An expectation value from energy bounds for a cosh-type well on the line

(a) A particle on the line has H = −d²/dx² + V with V = cosh⁴x + 2 cosh²x (ħ²/2m = 1). E₀ is its lowest energy. Enclose ⟨sech²x⟩₀, the average in the eigenstate of energy E₀.
(b) As in (a), with V = 9 cosh⁴x + 2 cosh²x.

Bounds are rounded outwards (lower ones down, upper ones up). Gaps and percentages come from the rounded numbers as printed.

(a) The ground state has no node, so work among even states. Put y = sech²x ∈ (0, 1], so that y′ = −2y tanh x, tanh²x = 1 − y and V = 1/y² + 2/y.

If H + λO ≥ e, then E₀ + λ⟨O⟩₀ ≥ e. With an upper bound on E₀, each sign of λ bounds ⟨O⟩₀ from one side. Here O = y. Take ψ = (1 − y/2)φ with φ = (sech x)^(9/2), so that ψ′/φ = (13y/4 − 9/2) tanh x. Averaging over the normalized φ², ⟨yⁿ⁺¹⟩/⟨yⁿ⟩ = (2n + 9)/(2(n + 5)), so ⟨1/y²⟩ = 48/35, ⟨1/y⟩ = 8/7, ⟨y⟩ = 9/10, ⟨y²⟩ = 33/40 and ⟨y³⟩ = 429/560. Then
  norm = ⟨1 − y + y²/4⟩ = 1 − 9/10 + 33/160 = 49/160
  kinetic = ⟨81/4 − 99y/2 + 637y²/16 − 169y³/16⟩ = 81/4 − 891/20 + 21021/640 − 72501/8960 = 813/1792
  potential = ⟨1/y² + 1/y − 7/4 + y/2⟩ = 48/35 + 8/7 − 7/4 + 9/20 = 17/14
and E₀ ≤ (813/1792 + 17/14)/(49/160) = 305/56 < 5.447.

For real W(x), integrating ‖ψ′ + Wψ‖² by parts gives H = A†A + U, with A = d/dx + W and U = V + W′ − W². As A†A ≥ 0, H ≥ inf U, and a number lies under U if the difference can be written with no negative term.

With λ = 6, V becomes 1/y² + 2/y + 6y. For W = (1/y + 23/15 − 16y/15) tanh x,
  W′ = 2/y − 1 + 11y/3 − 16y²/5 and W² = 1/y² + 31/(15y) − 641/225 − 157y/45 + 992y²/225 − 256y³/225
  U = 29/(15y) + 416/225 + 592y/45 − 1712y²/225 + 256y³/225
  y(U − 2093/200) = 29/15 − 15509y/1800 + 592y²/45 − 1712y³/225 + 256y⁴/225 = (1 − y)[(y − 5/8)²(496/105 − 256y/225) + (512/1575)(y − 33/64)²] + 1/600 ≥ 0
so H + 6O ≥ 2093/200 = 10.465. Hence ⟨O⟩₀ ≥ (2093/200 − 305/56)/6 = 1171/1400 > 0.836.

With λ = −6, V becomes 1/y² + 2/y − 6y. For W = (1/y + 13/6) tanh x,
  W′ = 2/y − 1 + 13y/6 and W² = 1/y² + 10/(3y) + 13/36 − 169y/36
  U = 2/(3y) − 49/36 + 31y/36
  y(U − 3/20) = 2/3 − 68y/45 + 31y²/36 = (31/36)(y − 136/155)² + 26/6975 ≥ 0
so H − 6O ≥ 3/20 = 0.15. Hence ⟨O⟩₀ ≤ (3/20 − 305/56)/(−6) = 1483/1680 < 0.883.

So 0.836 ≤ ⟨sech²x⟩₀ ≤ 0.883, a gap of 31% of the observable's standard deviation (0.151). Numerically (uncertified) ⟨sech²x⟩₀ ≈ 0.8621. On the same scale the lower bound misses it by 17%, and the upper by 14%.

(b) Put y = sech²x ∈ (0, 1], so that y′ = −2y tanh x, tanh²x = 1 − y and V = 9/y² + 2/y.

Take ψ = (1 − 2y/3)φ with φ = (sech x)^(17/2), so that ψ′/φ = (7y − 17/2) tanh x. Averaging over the normalized φ², ⟨yⁿ⁺¹⟩/⟨yⁿ⟩ = (2n + 17)/(2(n + 9)), so ⟨1/y²⟩ = 224/195, ⟨1/y⟩ = 16/15, ⟨y⟩ = 17/18, ⟨y²⟩ = 323/360 and ⟨y³⟩ = 2261/2640. Then
  norm = ⟨1 − 4y/3 + 4y²/9⟩ = 1 − 34/27 + 323/810 = 113/810
  kinetic = ⟨289/4 − 765y/4 + 168y² − 49y³⟩ = 289/4 − 1445/8 + 2261/15 − 110789/2640 = 1037/2640
  potential = ⟨9/y² − 10/y + 4/3 + 8y/9⟩ = 672/65 − 32/3 + 4/3 + 68/81 = 9712/5265
and E₀ ≤ (1037/2640 + 9712/5265)/(113/810) < 16.039. That decimal is used below.

With λ = 8, V becomes 9/y² + 2/y + 8y. For W = (44/5 − 23y/5) tanh x,
  W′ = 18y − 69y²/5 and W² = 1936/25 − 792y/5 + 2553y²/25 − 529y³/25
  U = 9/y² + 2/y − 1936/25 + 922y/5 − 2898y²/25 + 529y³/25
  y²(U − 116/5) = 9 + 2y − 2516y²/25 + 922y³/5 − 2898y⁴/25 + 529y⁵/25 = (1 − y)[(y − 3/4)²[y(3151/50 − 529y/25) + 5917/400] + 2(y − 113/200)² + 6523/160000] ≥ 0
so H + 8O ≥ 116/5 = 23.2. Hence ⟨O⟩₀ ≥ (116/5 − 16.039)/8 = 7161/8000 > 0.8951.

With λ = −8, V becomes 9/y² + 2/y − 8y. For W = (11/2) tanh x,
  W′ = 11y/2 and W² = 121/4 − 121y/4
  U = 9/y² + 2/y − 121/4 + 111y/4
  y²(U − 8) = 9 + 2y − 153y²/4 + 111y³/4 = (111/4)y(y − 9/10)² + (117/10)(y − 7/8)² + (27/640 − y/400) ≥ 0
so H − 8O ≥ 8. Hence ⟨O⟩₀ ≤ (8 − 16.039)/(−8) = 8039/8000 < 1.0049.

So 0.8951 ≤ ⟨sech²x⟩₀ ≤ 1.0049, a gap of 118% of the observable's standard deviation (0.0933). Numerically (uncertified) ⟨sech²x⟩₀ ≈ 0.92219. On the same scale the lower bound misses it by 29%, and the upper by 89%.